Freezing one spin at a time: a lower bound for a 2×3 ladder in the Hubbard model

The six sites have one orbital each, and the seven bonds are 1–2–3, 4–5–6, 1–4, 2–5 and 3–6. The Hamiltonian is H = −t Σ hᵢⱼ + U Σ nᵢ↑nᵢ↓, where hᵢⱼ = Σσ (c†ᵢσ cⱼσ + h.c.) hops along a bond. Here t = 1 and U = 8, so energies are in units of t.

We bound E₀, the lowest energy of this finite lattice model with four electrons, from below using only 6×6 matrices.

Bounds are rounded outwards (lower ones down, upper ones up, after a tiny safety margin that can shift even round values), unless marked “about”. Gaps and percentages come from the printed numbers.

The one-electron levels are ±2.414, ±1 and ±0.414, so four free electrons close a shell below a gap of 0.586. Minimizing the one-body part and the interaction separately gives about −6.83. From above, the best determinant found, which breaks spin symmetry with |n↑ − n↓| up to 0.70, gives −3.571 and a numerical eigenvector of spin 0 over 225 determinants gives E₀ ≤ −4.580, a correlation energy of 1.009.

Every multiplet has a state with two electrons of each spin. Write H = H↑ + H↓, where H↑ has the up spins' one-body terms and half of the interaction. The down electrons don't move in H↑ (a Falicov–Kimball model), so its minimum is found by freezing them on two sites, raising those by 4, and filling the lowest two levels. H↓ has the same minimum. There are 15 patterns, in 6 symmetry classes, and all were bounded in interval arithmetic in <0.01 s. A bond is cut if just one of its ends holds a frozen electron.

frozen on | equivalent patterns | bonds cut | moving electrons there | energy ≥
{3, 4} | 2 | 4 | 0.06 | −2.5850
{1, 2} | 4 | 3 | 0.06 | −2.5446
{2, 5} | 1 | 4 | 0.09 | −2.4495
{1, 4} | 2 | 2 | 0.06 | −2.2492
{1, 3} | 2 | 4 | 0.10 | −2.2129
{2, 4} | 4 | 5 | 0.14 | −2.1735

With {3, 4} frozen, the filled levels are −1.939 and −0.646, and the next is 0.593. Before rounding, the filled levels add up to the table's first energy, so E₀ ≥ 2×(−2.5850) = −5.1700. That closes 74% of the distance from −6.83 to the upper bound and leaves 58% of the correlation energy.

Nothing yet makes the frozen and the moving electrons share one density, as the two spins do at Sᶻ = 0 in any multiplet. Adding Σ wᵢ(nᵢ↑ − nᵢ↓) to H↑ and subtracting it from H↓ leaves H unchanged, and keeps the halves mirror images. A moving electron now pays wᵢ and a frozen one −wᵢ. The table gives mean densities per spin and site for the pattern above, each rounded on its own, and tuned values of w, with w₁ = 0.

equivalent sites | frozen | moving | trial state | w
1, 3, 4, 6 | 1/2 | 0.28 | 0.36 | 0
2, 5 | 0 | 0.45 | 0.28 | 0.03

lowest patterns now | bonds cut | filled levels' sum ≥ | Σw over the pattern | energy ≥
{1, 2} | 3 | −2.5298 | 0.03 | −2.5598
{3, 4} | 4 | −2.5585 | 0 | −2.5585
{2, 5} | 4 | −2.4468 | 0.06 | −2.5068
{1, 4} | 2 | −2.2209 | 0 | −2.2209
{1, 3} | 4 | −2.1938 | 0 | −2.1938
{2, 4} | 5 | −2.1613 | 0.03 | −2.1913

So E₀ ≥ 2×(−2.5598) = −5.1196, and the gap shrinks by 9%, to 53% of the correlation energy. For other U and electron numbers N the same steps give:

U | N | a lowest pattern at w = 0 | bonds cut | E₀ ≥ | with tuned w | E₀ ≤ (determinant)
−4 | 4 | {3, 4} | 4 | −11.457 | −11.392 | −10.334
0.5 | 4 | {2, 5} | 4 | −6.590 | −6.528 | −6.485
2 | 4 | {2, 5} | 4 | −6.001 | −5.934 | −5.479
4 | 4 | {3, 4} | 4 | −5.523 | −5.507 | −4.536
16 | 4 | {3, 4} | 4 | −4.888 | −4.844 | −3.414
8 | 2 | {1} | 2 | −4.458 | −4.241 | −3.652
8 | 6 | {1, 3, 5} | 7 | −2.828 | −2.828 | −1.682
8 | 8 | {2, 3, 4, 5} | 4 | 10.830 | 10.880 | 12.429
8 | 10 | {1, 2, 3, 4, 5} | 2 | 27.542 | 27.759 | 28.348